Order of two Bloch levels at X in a tetragonal lattice with space group P4/mcc

A particle in the infinite continuum has H = −∇² + V, with

V = 0.3 C₁ + 0.3 C₂ + 0.4 C₃
C₁ = cos x + cos y
C₂ = cos 2z
C₃ = sin 2x sin y cos z − sin x sin 2y cos z

The coordinates are the phases bᵢ·r of the cell's reciprocal basis, so ∇² = ∂x² + ∂y² + 0.75∂z², with energies in units of ħ²b₁²/2m. Reciprocal vectors G = (h, j, l) have integer entries, and |G|² = h² + j² + 0.75l².

At Bloch vector k = (1/2, 0, 0), sector A is odd under (x, y, z) → (−x, y, z + π), (−x, −y, −z) and (−x, −y, z). Sector B is even under (−x, y, z + π), (x, −y, z + π) and (x, y, −z). Bound their lowest levels, E_A and E_B, and Δ = E_B − E_A.

Bounds are rounded outwards (lower ones down, upper ones up). Percentages and bounds on Δ come from the printed numbers.

Term by term V ≥ −(0.3×2 + 0.3×1 + 0.4×2) = −1.7, and subdividing the cell proves V ≥ v = −0.901.

Sector A has symmetrized waves of kinetic energy 0.25, 1.25, 2, …, of which 15 are needed.

function | kinetic energy t | mean square
f₁ = sin(x/2) | 0.25 | 1/2
f₂ = sin(x/2) cos y | 1.25 | 1/4
f₃ = cos(x/2) sin y cos z | 2 | 1/8
f₄ = sin(3x/2) | 2.25 | 1/2
f₅ = sin(3x/2) cos y | 3.25 | 1/4
f₆ = sin(x/2) cos 2z | 3.25 | 1/4
f₇ = cos(3x/2) sin y cos z | 4 | 1/8
f₈ = sin(x/2) cos 2y | 4.25 | 1/4
f₉ = sin(x/2) cos y cos 2z | 4.25 | 1/8
f₁₀ = cos(x/2) sin 2y cos z | 5 | 1/8
f₁₁ = cos(3x/2) sin 2y cos z | 7 | 1/8
f₁₂ = cos(5x/2) sin y cos z | 8 | 1/8
f₁₃ = cos(x/2) sin 3y cos z | 10 | 1/8
f₁₄ = cos(5x/2) sin 2y cos z | 11 | 1/8
f₁₅ = cos(3x/2) sin 3y cos z | 12 | 1/8

C₁f₁ = −(1/2) f₁ + f₂ + (1/2) f₄
C₂f₁ = f₆
C₃f₁ = (1/2) f₇ − (1/2) f₁₀ + (1/2) f₁₁ − (1/2) f₁₂
Vf₁ = −0.15 f₁ + 0.3 f₂ + 0.15 f₄ + 0.3 f₆ + 0.2 f₇ − 0.2 f₁₀ + 0.2 f₁₁ − 0.2 f₁₂
C₁f₂ = (1/2) f₁ − (1/2) f₂ + (1/2) f₅ + (1/2) f₈
C₂f₂ = f₉
C₃f₂ = −(1/4) f₃ + (1/4) f₇ + (1/4) f₁₁ − (1/4) f₁₃ − (1/4) f₁₄ + (1/4) f₁₅
Vf₂ = 0.15 f₁ − 0.15 f₂ − 0.1 f₃ + 0.15 f₅ + 0.1 f₇ + 0.15 f₈ + 0.3 f₉ + 0.1 f₁₁ − 0.1 f₁₃ − 0.1 f₁₄ + 0.1 f₁₅

So f₁ has energy θ = 0.25 − 0.15 = 0.1, and squared couplings (after normalization) w₂ = 0.3²/2 = 0.045, w₄ = 0.15² = 0.0225, w₆ = 0.3²/2 = 0.045, w₇ = 0.2²/4 = 0.01, w₁₀ = 0.2²/4 = 0.01, w₁₁ = 0.2²/4 = 0.01 and w₁₂ = 0.2²/4 = 0.01. Orthogonal to f₁ and f₂, H ≥ t + v ≥ 2 − 0.901 = 1.099. So E = 0.013 is a lower bound if the Schur complement of H − E on f₁ and f₂ is nonnegative. Each other function lowers that by at most the product of its couplings over t + v − E, which leaves 1/2 × [[a, b], [b, c]], with
a = 0.087 − 0.0225/1.336 − 0.045/2.336 − 0.01/3.086 − 0.01/4.086 − 0.01/6.086 − 0.01/7.086 ≥ 0.0421
c = 0.5435 − 0.0025/1.086 − 0.01125/2.336 − 0.0025/3.086 − 0.03375/3.336 − 0.0025/6.086 − 0.0025/9.086 − 0.0025/10.086 − 0.0025/11.086 ≥ 0.5242
|b| = |0.15 − 0.005/3.086 − 0.005/6.086| ≤ 0.1476
As a > 0 and ac ≥ b², E_A ≥ 0.013. From above, f₁ + u f₂ has energy (0.1 + 0.3 u + 0.55 u²)/(1 + 0.5 u²), and u = −0.29 gives E_A ≤ 0.057.

Sector B starts at t = 0.25, 1.25, 2, …, of which 15 are needed.

function | t | mean square
g₁ = cos(x/2) | 0.25 | 1/2
g₂ = cos(x/2) cos y | 1.25 | 1/4
g₃ = sin(x/2) sin y cos z | 2 | 1/8
g₄ = cos(3x/2) | 2.25 | 1/2
g₅ = cos(3x/2) cos y | 3.25 | 1/4
g₆ = cos(x/2) cos 2z | 3.25 | 1/4
g₇ = sin(3x/2) sin y cos z | 4 | 1/8
g₈ = cos(x/2) cos 2y | 4.25 | 1/4
g₉ = cos(x/2) cos y cos 2z | 4.25 | 1/8
g₁₀ = sin(x/2) sin 2y cos z | 5 | 1/8
g₁₁ = sin(3x/2) sin 2y cos z | 7 | 1/8
g₁₂ = sin(5x/2) sin y cos z | 8 | 1/8
g₁₃ = sin(x/2) sin 3y cos z | 10 | 1/8
g₁₄ = sin(5x/2) sin 2y cos z | 11 | 1/8
g₁₅ = sin(3x/2) sin 3y cos z | 12 | 1/8

C₁g₁ = (1/2) g₁ + g₂ + (1/2) g₄
C₂g₁ = g₆
C₃g₁ = (1/2) g₇ − (1/2) g₁₀ − (1/2) g₁₁ + (1/2) g₁₂
Vg₁ = 0.15 g₁ + 0.3 g₂ + 0.15 g₄ + 0.3 g₆ + 0.2 g₇ − 0.2 g₁₀ − 0.2 g₁₁ + 0.2 g₁₂
C₁g₂ = (1/2) g₁ + (1/2) g₂ + (1/2) g₅ + (1/2) g₈
C₂g₂ = g₉
C₃g₂ = −(1/4) g₃ − (1/4) g₇ + (1/4) g₁₁ − (1/4) g₁₃ + (1/4) g₁₄ − (1/4) g₁₅
Vg₂ = 0.15 g₁ + 0.15 g₂ − 0.1 g₃ + 0.15 g₅ − 0.1 g₇ + 0.15 g₈ + 0.3 g₉ + 0.1 g₁₁ − 0.1 g₁₃ + 0.1 g₁₄ − 0.1 g₁₅

Here θ = 0.25 + 0.15 = 0.4, and w₂ = 0.3²/2 = 0.045, w₄ = 0.15² = 0.0225, w₆ = 0.3²/2 = 0.045, w₇ = 0.2²/4 = 0.01, w₁₀ = 0.2²/4 = 0.01, w₁₁ = 0.2²/4 = 0.01 and w₁₂ = 0.2²/4 = 0.01. Keeping g₁ and g₂, with E = 0.302 below 2 − 0.901:
a = 0.098 − 0.0225/1.047 − 0.045/2.047 − 0.01/2.797 − 0.01/3.797 − 0.01/5.797 − 0.01/6.797 ≥ 0.0451
c = 0.549 − 0.0025/0.797 − 0.01125/2.047 − 0.0025/2.797 − 0.03375/3.047 − 0.0025/5.797 − 0.0025/8.797 − 0.0025/9.797 − 0.0025/10.797 ≥ 0.5271
|b| = |0.15 + 0.005/2.797 + 0.005/5.797| ≤ 0.1527
As a > 0 and ac ≥ b², E_B ≥ 0.302. From above, g₁ + u g₂ has energy (0.4 + 0.3 u + 0.7 u²)/(1 + 0.5 u²), and u = −0.29 gives E_B ≤ 0.357.

So far 0.245 ≤ Δ ≤ 0.344, which already puts A lower. Now let P project on a sector's n functions of least kinetic energy, listed above or not. Ritz's upper bound ignores the rest. Schur's lower bound keeps the couplings to them, but lowers V to −0.901 among them. Aronszajn's lowers W = V + 0.901 ≥ 0 to WP(PWP)⁻¹PW, and also bounds the second level, which Temple's inequality needs.

sector | n | Ritz (upper) | Schur | Aronszajn | Temple | (upper − best lower)/splitting | time
A | 1 | 0.10 | −0.06 | −0.04 | −0.30 | 47% | 5 ms
A | 3 | 0.057 | 0.013 | 0.016 | −0.043 | 14% | 5 ms
A | 7 | 0.0309 | 0.0254 | 0.0255 | 0.0051 | 1.8% | 5 ms
A | 17 | 0.0275 | 0.0261 | 0.0261 | 0.0184 | 0.47% | 7 ms
A | 39 | 0.0263272 | 0.0263248 | 0.0263249 | 0.0262925 | 0.00078% | 11 ms
B | 1 | 0.40 | 0.13 | 0.16 | −0.52 | 81% | 5 ms
B | 3 | 0.357 | 0.303 | 0.306 | 0.241 | 17% | 5 ms
B | 7 | 0.3278 | 0.3203 | 0.3205 | 0.2945 | 2.5% | 6 ms
B | 17 | 0.3230 | 0.3216 | 0.3216 | 0.3148 | 0.47% | 7 ms
B | 39 | 0.3218373 | 0.3218335 | 0.3218335 | 0.3217821 | 0.0013% | 11 ms

Hence 0.2955063 ≤ Δ ≤ 0.2955124, and A is lower. Among all the levels at this k (uncertified), E_A is band 1 and E_B is band 2.

First-order perturbation theory gives Δ = 0.3. Second order gives 0.1 − 0.045/1 − 0.0225/2 − 0.045/3 − 0.01/3.75 − 0.01/4.75 − 0.01/6.75 − 0.01/7.75 ≈ 0.02121 for A, which is provably too low, by about 1.7% of |Δ|. For B it gives 0.4 − 0.045/1 − 0.0225/2 − 0.045/3 − 0.01/3.75 − 0.01/4.75 − 0.01/6.75 − 0.01/7.75 ≈ 0.32121, which is provably too low, by about 0.21% of |Δ|.

Against E_A ≈ 0.026325 (from a more precise calculation), at n = 7 the Ritz value, 0.030898, is 0.004573 too high and the Schur bound, 0.025447, is 0.000878 too low. The omitted part of the state has mean kinetic energy 5.6 and mean potential −0.03 (uncertified), where the bound assumes −0.901. Giving every omitted function the least of their kinetic energies, 4.25, makes the Schur bound 0.022625, which multiplies its error by 4.2. Using the floor −1.7 instead makes the Schur bound 0.024277, which multiplies its error by 2.3.